Boundary terms in a cluster bound for the spinless model with two repulsions on the Shastry–Sutherland lattice at n = 1/2

Spinless fermions move on an infinite two-dimensional lattice with sites A, B, C and D in each cell. Each cell's bonds, with the far end's cell offset in brackets, are of four types:
  α (sides): A–B, A–C, B–D, C–D, B–A(1,0), D–C(1,0), C–A(0,1), D–B(0,1), with t = 1, V = 2
  β (dimers): A–D, B–C(1,−1), with t = 2, V = 2
  γ (farther pairs): B–C, D–A(1,1), with t = 0, V = 1
  δ (farther pairs): B–C(1,0), D–A(1,0), C–B(0,1), D–A(0,1), with t = 0, V = 1
Each site has eight bonds.

  H = Σ_bonds [−t T_ij + V q_i q_j],

with T_ij = c†_i c_j + h.c. and q_i = n_i − ½. There are n = 1/2 fermions per site, or 2 per cell, and e is the ground-state energy per site.

Take the cluster A00 B00 C00 D00 B01 C10 A11, with sites numbered 1 to 7 in that order. Sites are named by position, so B10 is site B of cell (1,0). Which equalities between the means of equivalent operators raise its lower bound on e most, once the weights of H's own terms are optimized?

Bounds are rounded outwards (lower ones down, upper ones up). Gaps and percentages come from the printed numbers.

Averaging a ground state over the lattice's symmetries keeps its energy and gives equivalent terms equal means. All sites are equivalent. So if a cluster operator h has the same total coefficient, for each type of term, as one cell of H − μ Σ q_i, then 4e = ⟨h⟩, which is at least the lowest level λ of h over all sectors of particle number. Each bound has its own best μ, and a cluster's means refer to a mixture of the lowest states of h with the right density. The cluster has the bonds α 12 13 24 34 45 46 57 67, β 14 56, γ 23 47, δ 26 35. Equal weights give
  h = −(T_12 + T_13 + T_24 + T_34 + T_45 + T_46 + T_57 + T_67) − 2(T_14 + T_56) + 2(q_1 q_2 + q_1 q_3 + q_1 q_4 + q_2 q_4 + q_2 q_6 + q_3 q_4 + q_3 q_5 + q_4 q_5 + q_4 q_6 + q_5 q_6 + q_5 q_7 + q_6 q_7) + (q_2 q_3 + q_4 q_7) − μ[(4/7)(q_1 + q_2 + q_3 + q_4 + q_5 + q_6 + q_7)],
and e ≥ −1.8663 at μ ≈ 0.59. The largest sector has 35 states. Some of the means that should agree are (uncertified)
  T_12 0.482, T_24 0.398, T_45 0.290, T_57 0.326;
  q_1 q_2 −0.090, q_2 q_4 −0.061, q_4 q_5 −0.015, q_5 q_7 −0.038;
  T_14 0.623, T_56 0.787;
  q_1 q_4 −0.084, q_5 q_6 −0.159;
  q_2 q_3 −0.066, q_4 q_7 −0.022;
  q_1 −0.162, q_2 0.184, q_4 −0.115, q_5 −0.089, q_7 0.089.
The optimized weights, at μ = 1.85, round to
  h = −0.99(T_12 + T_13)/2 − 1.77(T_24 + T_34)/2 − 2.69(T_45 + T_46)/2 − 2.55(T_57 + T_67)/2 − 1.97 T_14 − 2.03 T_56 + 0.82(q_1 q_2 + q_1 q_3)/2 + 4.8(q_2 q_4 + q_3 q_4)/2 + 9.86(q_4 q_5 + q_4 q_6)/2 + 0.52(q_5 q_7 + q_6 q_7)/2 + 1.89 q_1 q_4 + 2.11 q_5 q_6 − 0.34 q_2 q_3 + 2.34 q_4 q_7 + 4(q_2 q_6 + q_3 q_5)/2 − 1.21 q_1 − 0.32(q_2 + q_3)/2 − 1.59 q_4 − 3.96(q_5 + q_6)/2 − 0.32 q_7.
With 0, 1, 2, … fermions the lowest levels are about 10.20, −2.40, −6.610, −6.617, −6.616, −6.623, −6.13, 2.80. The proved minimum gives e ≥ −6.6229/4 ≥ −1.6558. A separate certificate, not shown, has less rounded coefficients, and its own minimum over all particle numbers gives −1.6537.

Upper bounds come from trial states. Uncorrelated sites, filled at random, have energy 0. A Hartree–Fock state with about equal densities on all sites gives e ≤ −1.4601. Separate strips holding 13/16 of the bonds, in matrix-product states of bond dimension 50, give e ≤ −1.2890. A gap is the distance from a lower bound to −1.4601, relative to the energy 1.4601 gained over the uncorrelated sites.

If operators F and G are equivalent in the lattice, a multiple of F − G may be added to h, and the best one forces ⟨F⟩ = ⟨G⟩. Below, operators are averaged over the permutations generated by (2 3)(5 6). For the five types of operator whose means disagree most, among simple ones on up to three orbitals, imposing just the most violated relation gives
  T_47 − T_23, with mean 0.238: e ≥ −1.6402;
  q_1 T_23 − q_4 T_23, with mean 0.062: e ≥ −1.6496;
  q_2 T_13 − q_7 T_45, with mean 0.060: e ≥ −1.6491;
  q_5 T_67 − q_1 T_24, with mean 0.023: e ≥ −1.6512;
  q_7 T_56 − q_2 T_14, with mean 0.012: e ≥ −1.6531.
Each step below makes such trials and keeps the best, reoptimizing all coefficients. An arrow is a translation, and ~ another symmetry.
step | F | G | their sites | ⟨F⟩, ⟨G⟩ before | both after | lower bound | its rise as a share of the starting gap
1 | T_47 | T_23 | D00 A11 ~ B00 C00 | −0.192, −0.430 | −0.224 | −1.6402 | 7.0%
2 | q_4 q_5 q_6 | q_5 q_6 q_7 | D00 B01 C10 ~ B01 C10 A11 | 0.010, −0.008 | 0.007 | −1.6366 | 1.9%
3 | q_1 T_23 | q_4 T_23 | A00 B00 C00 ~ D00 B00 C00 | 0.012, −0.059 | −0.033 | −1.6348 | 0.9%
4 | q_1 T_24 | q_5 T_46 | A00 B00 D00 ~ B01 D00 C10 | −0.085, −0.095 | −0.089 | −1.6340 | 0.4%
5 | q_7 T_56 | q_4 T_56 | A11 B01 C10 ~ D00 B01 C10 | −0.016, −0.034 | −0.028 | −1.6325 | 0.8%
6 | q_5 T_46 | q_5 T_67 | B01 D00 C10 ~ B01 C10 A11 | −0.089, −0.097 | −0.090 | −1.6320 | 0.3%
7 | q_1 q_2 q_3 | q_2 q_3 q_4 | A00 B00 C00 ~ B00 C00 D00 | 0.004, −0.006 | −0.002 | −1.6318 | 0.1%
8 | q_2 T_13 | q_2 T_34 | B00 A00 C00 ~ B00 C00 D00 | 0.065, 0.037 | 0.046 | −1.6313 | 0.3%
9 | q_2 T_14 | q_7 T_56 | B00 A00 D00 ~ A11 B01 C10 | −0.020, −0.026 | −0.025 | −1.6310 | 0.2%
10 | q_2 T_34 | q_7 T_45 | B00 C00 D00 ~ A11 D00 B01 | 0.050, 0.041 | 0.047 | −1.6300 | 0.5%
11 | q_2 q_3 q_4 | q_4 q_5 q_7 | B00 C00 D00 ~ D00 B01 A11 | −0.002, −0.005 | −0.004 | −1.6293 | 0.4%
12 | q_2 T_13 | q_4 T_57 | B00 A00 C00 ~ D00 B01 A11 | 0.048, 0.043 | 0.046 | −1.6287 | 0.3%

At step 2 the largest mismatch, 0.067 between q_2 T_13 and q_2 T_34, would have gained 0.0015, against 0.0036 for the one kept.

Optimizing the weights of H's terms imposes 13 relations and gives −1.6537. Whole families add to that:
family | more relations | lower bound | share of that gap closed
+ q_k T_ij | 10 | −1.6351 | 10%
+ T_ij | 1 | −1.6402 | 7.0%
+ q_k q_i q_j | 4 | −1.6512 | 1.3%
+ the families on up to two orbitals together | 1 | −1.6402 | 7.0%
+ the families on up to three orbitals together | 15 | −1.6285 | 13%
The single families' largest mismatches at the optimized weights are q_1 T_23 0.002 against q_4 T_23 −0.060; T_47 −0.192 against T_23 −0.430; q_1 q_2 q_4 0.010 against q_5 q_6 q_7 0.001.
The last row took 0.2 s from a warm start, and the twelve chosen relations reach 99.2% of its gain over their starting point.

The gap 0.1684 of the best bound splits among the terms of H by the difference of their uncertified means:
term | coefficient per site | mean in the bound | in the best trial state | part of the gap
T_ij on α bonds | −2 | 0.29550 | 0.22348 | 0.144
q_i q_j on α bonds | 4 | −0.03520 | −0.01249 | 0.091
T_ij on β bonds | −1 | 0.66273 | 0.79993 | −0.137
q_i q_j on β bonds | 1 | −0.13032 | −0.15997 | −0.030
q_i q_j on γ bonds | 0.5 | −0.03616 | −0.00075 | 0.018
q_i q_j on δ bonds | 1 | −0.08549 | −0.00301 | 0.082

Result: −1.6285 ≤ e ≤ −1.4601, a gap of 12%. The lower bound comes from adding the families on up to three orbitals together, by a separate certificate that is not shown.